The best order of 5 unequal ions in a linear harmonic trap

5 classical particles move on the x axis: 2 of kind A (charge q = 1, trap energy 0.5x²), 1 of kind B (charge q = 4, trap energy 2x²) and 2 of kind C (charge q = 9, trap energy 4.5x²). A pair at distance r adds qq′/r. Find the order in the ground state, and enclose its energy E₀.

Bounds, including the cost of other orders, are rounded outwards (lower ones down, upper ones up), and the closest rival's energy down and its slack up. Percentages come from the printed bounds.

Clusters first. Write each trap energy as kx²/2. The k total 24, so Lagrange's identity bounds the trap energy below by Σ_pairs kk′r²/48, and each pair can be minimized alone.
pair | number | energy | best r | minimum
AA | 1 | (1/48)r² + 1/r | 2.884 | 0.5200
AB | 2 | (1/12)r² + 4/r | 2.884 | 2.0801
AC | 4 | (3/16)r² + 9/r | 2.884 | 4.6802
BC | 2 | (3/4)r² + 36/r | 2.884 | 18.7208
CC | 1 | (27/16)r² + 81/r | 2.884 | 42.1217
So E₀ ≥ 102.96. The sum of a triple's three such pair energies has the minimum (certified as below) ABA 4.959 (×1), ACA 10.192 (×2), ACB 26.579 (×4), ACC 53.589 (×2), BCC 87.079 (×1). Each pair lies in 3 triples, and dividing the total by 3 gives E₀ ≥ 108.63. The 5 clusters of 4, divided by 3, give 113.89.

In a fixed order each pair energy is convex in x′ − x, so it lies above its tangent at trial positions, a constant force qq′/r². The particles then decouple. With G the net force on one from the others, minimizing kx²/2 − Gx gives E ≥ E_trial − Σ (kx − G)²/(2k) for that whole order. Take AACCB at −3.73, −2.94, −1.39, 0.87, 2.85. For each later particle, a row gives the distance, the pair energy and the force on that particle.
A₁ | 0.79, 1.2658, 1.6023 | 2.34, 3.8462, 1.6437 | 4.6, 1.9565, 0.4253 | 6.58, 0.6079, 0.0924
A₂ | 1.55, 5.8065, 3.7461 | 3.81, 2.3622, 0.62 | 5.79, 0.6908, 0.1193
C₃ | 2.26, 35.8407, 15.8587 | 4.24, 8.4906, 2.0025
C₄ | 1.98, 18.1818, 9.1827
particle | G | kx | slack
A₁ | −3.7637 | −3.73 | 0.00057
A₂ | −2.8831 | −2.94 | 0.0016
C₃ | −12.4714 | −12.51 | 8.3×10⁻⁵
C₄ | 7.7213 | 7.83 | 0.00066
B₅ | 11.3969 | 11.4 | 1.2×10⁻⁶
The rows' pair energies sum to 7.6764 + 8.8595 + 44.3313 + 18.1818, and the trap adds 39.6238. The minimum for AACCB is therefore in [118.6698, 118.6728].

trial for AACCB | lower | upper | gap/E₀
equal spacing 1.6 from −4.1, matched to the equilibrium | 76 | 128 | 44%
equilibrium rounded to 0.1 | 118.34 | 118.74 | 0.34%
equilibrium rounded to 0.01 | 118.6698 | 118.6728 | 0.0025%
equilibrium rounded to 0.001 | 118.6723445 | 118.6723524 | 6.7×10⁻⁶%
Measured from the final upper bound, the cluster bounds leave 13%, 8.5% and 4.0%.

The closest rival, ABCCA, taken at −3.73, −2.46, −0.58, 1.7, 3.49, has the unbalanced forces 0.0185, −0.0588, 0.1876, −0.1417, −0.0056, so it can't go below its energy less its slack, 118.7118 − 0.0037 = 118.7081. Certifying all 16 orders (up to reflection) at their equilibria, in interval arithmetic, took 0.02 s.
rank | order | spacings | E, at least
1 | AACCB | 0.80, 1.55, 2.26, 1.98 | 118.6723507
2 | ABCCA | 1.27, 1.88, 2.27, 1.79 | 118.7111
3 | ACCAB | 1.79, 2.27, 1.35, 1.04 | 119.442
4 | ACACB | 1.78, 1.33, 1.31, 1.97 | 119.68
5 | AABCC | 0.75, 1.07, 1.81, 2.30 | 120.08
6 | ACBCA | 1.77, 1.75, 1.75, 1.77 | 120.23
7 | ABCAC | 1.26, 1.87, 1.31, 1.35 | 120.39
8 | ABACC | 1.24, 0.98, 1.30, 2.29 | 120.44
9 | AACBC | 0.79, 1.53, 1.74, 1.78 | 120.94
10 | BACAC | 1.03, 1.34, 1.31, 1.34 | 121.14
11 | BAACC | 0.96, 0.56, 1.26, 2.29 | 121.46
12 | BCAAC | 1.96, 1.22, 0.54, 1.26 | 121.87
13 | ACBAC | 1.77, 1.72, 0.89, 1.27 | 122.31
14 | ACABC | 1.76, 1.25, 0.89, 1.74 | 122.33
15 | CABAC | 1.25, 0.87, 0.87, 1.25 | 124.46
16 | CAABC | 1.21, 0.51, 0.82, 1.72 | 124.80
The first equilibrium's energy is at most 118.6723508. So 118.6723507 ≤ E₀ ≤ 118.6723508, and the ground state is AACCB. Any inequivalent order costs at least 0.038 more, about 0.032% of E₀.